Weighted cluster bounds for the spinless t–V model on a two-dimensional net with four-rings, 8-rings and three sites per cell at n = 1/2

Spinless fermions move on an infinite two-dimensional lattice with sites A, B and C in each cell. Each cell's bonds, with the far end's cell offset in brackets, are of four types:
  α: A–B, C–B(1,1)
  β: A–C
  γ: A–C(0,1)
  δ: B–B(1,1)
Coordination numbers are 3 for A and C, and 4 for B.

  H = Σ_bonds [−t T_ij + V q_i q_j],

with T_ij = c†_i c_j + h.c. and q_i = n_i − ½. Here t = 1 and V = 1. There are n = 1/2 fermions per site, or 3/2 per cell, and e is the ground-state energy per site. How well do clusters of 2 to 14 sites bound e from below?

Bounds are rounded outwards (lower ones down, upper ones up). Unless stated otherwise, gaps and percentages come from the printed numbers.

Single bonds. First write H as a sum of two-site operators h.
  α, 2 per cell (1 = A, 2 = B): h = −T_12 + q_1 q_2. With N = 0 to 2 fermions the lowest levels are 0.25, −1.25 and 0.25.
  β, 1 per cell (1 = A, 2 = C): the same h as α.
  γ, 1 per cell (1 = A, 2 = C): the same h as α.
  δ, 1 per cell (1 = B, 2 = B): the same h as α.
The minima add, so e ≥ [2 × (−1.25) − 1.25 − 1.25 − 1.25]/3 ≥ −2.0834.

Upper bounds come from trial states. Uncorrelated sites, filled at random, have energy 0. A Hartree–Fock state in a doubled cell (densities that differ by up to 0.56 on equivalent sites) gives e ≤ −0.8828. Separate strips holding 9/10 of the bonds, in matrix-product states of bond dimension 50, give e ≤ −0.8284. A gap is the distance from a lower bound to −0.8828, relative to the energy 0.8828 gained over the uncorrelated sites.

Anderson's clusters. Averaging a ground state over the lattice's symmetries keeps its energy and gives equivalent terms equal means. The equivalent sites are A ~ C. So if a cluster operator h has the same total coefficient, for each type of term, as one cell of H, then 3e = ⟨h⟩, which is at least the lowest level λ of h over all sectors of particle number. Particle–hole symmetry makes a chemical potential unnecessary. A cluster's means refer to the lowest state of h, or to a mixture if there are several. Several clusters (I, II, …) may share h, and then their λ add. In equal sharing, each of them counts once for every symmetric copy that it has per cell. The table gives the lower bound on e when each total is shared equally, and when the shares are optimized. Sites are named by position, so B10 is site B of cell (1,0).
row | sites | shape | bonds | largest sector | equal weights | optimized | gap | seconds
(a) | A00 B00 C00; A00 B00 B11; A00 B00 C01 | path; path; path | 1α 1β; 1α 1δ; 1α 1γ | 3 | −1.4432 | −1.4432 | 63% | <0.1
(b) | A00 C00 C01; A00 B00 B11 | path; path | 1β 1γ; 1α 1δ | 3 | −1.4662 | −1.4662 | 66% | <0.1
(c) | A00 B00 C00 B11; A00 B00 C00 C01 | 4-ring; star | 2α 1β 1δ; 1α 1β 1γ | 6 | −1.1825 | −1.1190 | 27% | <0.1
(d) | A00 B00 C00 C01; B00 C00 A11 B11 | star; star | 1α 1β 1γ; 2α 1δ | 6 | −1.1646 | −1.1638 | 32% | <0.1
(e) | A00 B00 C00 C01 B11 | 4-ring, one dangling site | 2α 1β 1γ 1δ | 10 | −1.1097 | −1.0910 | 24% | <0.1
(f) | A00 B00 C00 C01 A11 B11 | 4-ring, two dangling sites | 3α 1β 1γ 1δ | 20 | −1.1032 | −1.0713 | 21% | <0.1
(g) | A00 A01 B01 C01 C02 B12 | 4-ring, two dangling sites | 2α 1β 2γ 1δ | 20 | −1.0910 | −1.0910 | 24% | <0.1
(h) | A00 C00 A11 B11 C11 C12 B22 | 4-ring, three dangling sites | 3α 2β 1γ 1δ | 35 | −1.2165 | −1.0910 | 24% | 0.1
(i) | A00 A01 B01 C01 A12 B12 B23 | 4-ring, three dangling sites | 3α 1β 1γ 2δ | 35 | −1.1608 | −1.0512 | 19% | 0.1
(j) | A00 B00 C00 A11 B11 C11 C12 B22 | two 4-rings, one dangling site | 4α 2β 1γ 2δ | 70 | −1.1332 | −1.0250 | 16% | 0.1
(k) | A00 A01 B01 C01 C02 A12 B12 B23 | 4-ring, four dangling sites | 3α 1β 2γ 2δ | 70 | −1.0500 | −1.0051 | 14% | 0.1
(l) | A00 A01 B01 C01 A12 B12 C12 C13 B23 | two 4-rings, two dangling sites | 4α 2β 2γ 2δ | 126 | −1.0810 | −1.0183 | 15% | 0.1
(m) | B00 C00 A10 A11 B11 C11 A22 B22 B33 | 4-ring, five dangling sites | 4α 1β 1γ 3δ | 126 | −1.1174 | −1.0092 | 14% | 0.3
(n) | A00 B00 C00 C01 A11 B11 A12 B12 C12 B23 | two 4-rings, four 8-rings | 6α 2β 2γ 2δ | 252 | −1.0664 | −1.0543 | 19% | 0.2
(o) | B00 C00 A10 A11 B11 C11 C12 A22 B22 B33 | 4-ring, six dangling sites | 4α 1β 2γ 3δ | 252 | −1.1007 | −0.9983 | 13% | 0.2
(p) | A00 B00 C00 A01 B01 C01 A11 B11 A12 B12 C12 B23 | three 4-rings, four 8-rings | 7α 3β 2γ 3δ | 924 | −1.0285 | −0.9815 | 11% | 2
(q) | A00 A01 B01 C01 A11 A12 B12 C12 C13 A23 B23 B34 | two 4-rings, five dangling sites | 5α 2β 3γ 3δ | 924 | −1.0441 | −0.9853 | 12% | 1
(r) | A00 B00 C00 A01 B01 C01 A11 B11 C11 A12 B12 C12 B22 B23 | four 4-rings, four 8-rings | 8α 4β 2γ 4δ | 3432 | −1.0282 | −0.9591 | 8.6% | 4
With equal weights (h), (i), (j), (l), (m), (n) and (o) each lose to some smaller cluster. Optimized, (j) with 8 sites beats every equal-weight row. At equal size, optimized (k) beats (j), (m) beats (l) and (o) beats (n) despite having fewer bonds.

Number the sites as listed, from 1. Row (c) has bonds α 12 34, β 13, δ 24 in I and α 12, β 13, γ 14 in II. Its optimized weights round to
  h on I = −1.26(T_12 + T_34)/2 − 0.57 T_13 − T_24 + 1.5(q_1 q_2 + q_3 q_4)/2 − 0.71 q_1 q_3 + q_2 q_4.
  h on II = −0.74 T_12 − 0.43 T_13 − T_14 + 0.5 q_1 q_2 + 1.71 q_1 q_3 + q_1 q_4.
With 0, 1, 2, … fermions the lowest levels are about 0.45, −1.685, −1.687, −1.685, 0.45 on I; 0.80, −1.670, −1.58, −1.670, 0.80 on II. The proved minima give e ≥ [−1.6871 − 1.6702]/3 = −1.1191. A separate certificate, not shown, has less rounded coefficients, and its own minima over all particle numbers give −1.1190.

Row (e) has bonds α 12 35, β 13, γ 14, δ 25. Its optimized weights round to
  h = −1.23 T_12 − 0.77 T_35 − T_13 − T_14 − T_25 + 1.68 q_1 q_2 + 0.32 q_3 q_5 + q_1 q_3 + q_1 q_4 + q_2 q_5.
The levels are about 1.25, −2.28, −3.273, −3.273, −2.28, 1.25. The proved minimum gives e ≥ −3.2730/3 = −1.0910.

Row (f) has bonds α 12 36 56, β 13, γ 14, δ 26. Its optimized weights round to
  h = −T_12 − 0.67 T_36 − 0.33 T_56 − T_13 − T_14 − T_26 + 1.51 q_1 q_2 + 0.61 q_3 q_6 − 0.12 q_5 q_6 + q_1 q_3 + q_1 q_4 + q_2 q_6.
The levels are about 1.25, −2.06, −3.214, −3.214, −3.214, −2.06, 1.25. The proved minimum gives e ≥ −3.2140/3 ≥ −1.0714. A separate certificate with less rounded coefficients gives −1.0713.

Row (k) has bonds α 23 47 67, β 24, γ 14 25, δ 37 78. In its certificate, h is the sum over rows of the coefficient times the average of the operators.
operators | equal share | mean at equal shares (uncertified) | optimized coefficient, rounded
T_ij on α bonds, total −2:
  T_23 | 1/3 | 0.56 | −0.92
  T_47 | 1/3 | 0.26 | −0.67
  T_67 | 1/3 | 0.72 | −0.41
T_ij on γ bonds, total −1:
  T_14 | 1/2 | 0.77 | −0.26
  T_25 | 1/2 | 0.53 | −0.74
T_ij on δ bonds, total −1:
  T_37 | 1/2 | 0.28 | −0.65
  T_78 | 1/2 | 0.50 | −0.35
q_i q_j on α bonds, total 2:
  q_2 q_3 | 1/3 | −0.12 | 0.9
  q_4 q_7 | 1/3 | −0.05 | 1.01
  q_6 q_7 | 1/3 | −0.16 | 0.09
q_i q_j on γ bonds, total 1:
  q_1 q_4 | 1/2 | −0.17 | −0.28
  q_2 q_5 | 1/2 | −0.11 | 1.28
q_i q_j on δ bonds, total 1:
  q_3 q_7 | 1/2 | −0.07 | 0.59
  q_7 q_8 | 1/2 | −0.11 | 0.41
The terms that leave no choice add −T_24 + q_2 q_4.
The levels are about 1.25, −1.70, −2.979, −3.015, −2.998, −3.015, −2.979, −1.70, 1.25. The proved minimum gives e ≥ −3.0153/3 = −1.0051. Equal weights let ⟨T_67⟩ exceed ⟨T_47⟩ by 0.46, and the optimum brings both to about 0.44.

Reweighting (k) gains 0.0449, or 27% of its gap at equal weights. By the unrounded bounds of separate runs, reweighting only T_ij gives 90% of that gain and only q_i q_j gives 77%.

The gap 0.1223 of (k) splits among the terms of H by the difference of their uncertified means:
term | coefficient per site | mean in the bound | in the best trial state | part of the gap
T_ij on α bonds | −2/3 | 0.4428 | 0.3672 | 0.050
T_ij on β bonds | −1/3 | 0.4447 | 0.4231 | 0.007
T_ij on γ bonds | −1/3 | 0.6940 | 0.5455 | 0.050
T_ij on δ bonds | −1/3 | 0.4353 | 0.3693 | 0.022
q_i q_j on α bonds | 2/3 | −0.0990 | −0.1059 | −0.005
q_i q_j on β bonds | 1/3 | −0.0946 | −0.1109 | −0.005
q_i q_j on γ bonds | 1/3 | −0.1608 | −0.1405 | 0.007
q_i q_j on δ bonds | 1/3 | −0.1023 | −0.1130 | −0.004

Result: −0.9591 ≤ e ≤ −0.8828, a gap of 8.6%. The lower bound comes from row (r), by a separate certificate that is not shown.